The band edge of a layered potential

(a) A particle on the line has H = −d²/dx² + V (ħ²/2m = 1). V is periodic, and each period has layers of widths w = (1/2, 1, 1/2, 1/2, 1/2) and heights h = (0, 16, 0, 4, 1). Enclose the bottom E₀ of the spectrum.
(b) As in (a), with h = (0, 16, 1, 4, 1).
(c) As in (a), with h = (0, 16, 8, 4, 1).

Bounds are rounded outwards (lower ones down, upper ones up), the free gap is rounded down, and the rank-one test's sum is rounded up. Percentages come from the rounded numbers as printed.

(a) The bottom belongs to a periodic function, and H ≥ V + W′ − W² for any W. The mean of V is μ = (16 + 2 + 1/2)/3 = 37/6, an upper bound. With W′ = μ − V, W passes the interfaces at 0, 37/12, −27/4, −11/3, −31/12, 0 plus a constant, so centring it gives E₀ ≥ 37/6 − (59/12)² = −2593/144 > −18.01, no better than min V.

On one period −d²/dx² ≥ Δ(1 − |1⟩⟨1|), with Δ ≤ 4π²/(Σw)², the free gap, and |1⟩ the normalized constant. By Cauchy–Schwarz, H ≥ E if E < Δ and Σw/(h + Δ − E) ≤ Σw/Δ. Here 4π²/9 > 13/3 = Δ, and E = 5/3 passes the rank-one test: 3/16 + 3/56 + 3/16 + 3/40 + 3/22 ≤ 0.64 ≤ 9/13. So E₀ ≥ 5/3 > 1.66.

For an upper bound let g be periodic with mean zero and g″ = V − μ, so that ∫Vg = −∫g′². At depth t in each layer, the first-order correction is
  g = 79/72 − 47t/24 − 37t²/12: ∫g′² = 22537/3456, ∫g² = 26369/138240
  g = −47/72 − 121t/24 + 59t²/12: ∫g′² = 13951/1728, ∫g² = 3587/1440
  g = −7/9 + 115t/24 − 37t²/12: ∫g′² = 19621/3456, ∫g² = 17279/138240
  g = 61/72 + 41t/24 − 13t²/12: ∫g′² = 2521/3456, ∫g² = 32963/46080
  g = 103/72 + 5t/8 − 31t²/12: ∫g′² = 1729/3456, ∫g² = 43607/46080
In all ∫g′² = 12385/576, ∫g² = 61771/13824 and ∫(V − μ)g² = 835049/51840. So 1 + (2/5)g gives E₀ ≤ 37/6 + (−2477/180 + 835049/324000)/(3 + 61771/86400) < 3.16.

So 1.66 ≤ E₀ ≤ 3.16, a gap of 48% of the depth below V's mean (3.10). Numerically (uncertified) E₀ ≈ 3.068. On the same scale the lower bounds −18.01 and 1.66 miss it by 680% and 45%, and the upper bounds 6.17 and 3.16 by 100% and 3.0%.

(b) The mean of V is μ = (16 + 1/2 + 2 + 1/2)/3 = 19/3, an upper bound. With W′ = μ − V, W passes the interfaces at 0, 19/6, −13/2, −23/6, −8/3, 0 plus a constant, so centring it gives E₀ ≥ 19/3 − (29/6)² = −613/36 > −17.03, no better than min V.

Here 4π²/9 > 13/3 = Δ, and E = 2 passes the rank-one test: 3/14 + 3/55 + 3/20 + 3/38 + 3/20 ≤ 0.648 ≤ 9/13. So E₀ ≥ 2.

At depth t in each layer, the first-order correction is
  g = 83/72 − 23t/12 − 19t²/6: ∫g′² = 5653/864, ∫g² = 273/1280
  g = −43/72 − 61t/12 + 29t²/6: ∫g′² = 3391/432, ∫g² = 7111/2880
  g = −61/72 + 55t/12 − 8t²/3: ∫g′² = 4819/864, ∫g² = 1973/17280
  g = 7/9 + 23t/12 − 7t²/6: ∫g′² = 817/864, ∫g² = 7963/11520
  g = 13/9 + 3t/4 − 8t²/3: ∫g′² = 403/864, ∫g² = 639/640
In all ∫g′² = 3079/144, ∫g² = 38761/8640 and ∫(V − μ)g² = 388031/25920. So 1 + (1/2)g gives E₀ ≤ 19/3 + (−3079/192 + 388031/103680)/(3 + 38761/34560) < 3.36.

So 2.00 ≤ E₀ ≤ 3.36, a gap of 43% of the depth below V's mean (3.16). Numerically (uncertified) E₀ ≈ 3.175. On the same scale the lower bounds −17.03 and 2.00 miss it by 639% and 37%, and the upper bounds 6.34 and 3.36 by 100% and 5.9%.

(c) The mean of V is μ = (16 + 4 + 2 + 1/2)/3 = 15/2, an upper bound. With W′ = μ − V, W passes the interfaces at 0, 15/4, −19/4, −5, −13/4, 0 plus a constant, so centring it gives E₀ ≥ 15/2 − (35/8)² = −745/64 > −11.65, no better than min V.

Here 4π²/9 > 13/3 = Δ, and E = 5/2 passes the rank-one test: 3/11 + 6/107 + 3/59 + 3/35 + 3/17 ≤ 0.642 ≤ 9/13. So E₀ ≥ 5/2 = 2.5.

At depth t in each layer, the first-order correction is
  g = 37/24 − 13t/8 − 15t²/4: ∫g′² = 859/128, ∫g² = 4319/9216
  g = −5/24 − 43t/8 + 17t²/4: ∫g′² = 1399/192, ∫g² = 383/160
  g = −4/3 + 25t/8 + t²/4: ∫g′² = 2029/384, ∫g² = 11573/46080
  g = 7/24 + 27t/8 − 7t²/4: ∫g′² = 1249/384, ∫g² = 2843/5120
  g = 37/24 + 13t/8 − 13t²/4: ∫g′² = 169/384, ∫g² = 21629/15360
In all ∫g′² = 4411/192, ∫g² = 12997/2560 and ∫(V − μ)g² = 33761/5760. So 1 + (1/2)g gives E₀ ≤ 15/2 + (−4411/256 + 33761/23040)/(3 + 12997/10240) < 3.81.

So 2.50 ≤ E₀ ≤ 3.81, a gap of 33% of the depth below V's mean (3.97). Numerically (uncertified) E₀ ≈ 3.533. On the same scale the lower bounds −11.65 and 2.50 miss it by 382% and 26%, and the upper bounds 7.50 and 3.81 by 100% and 7.0%.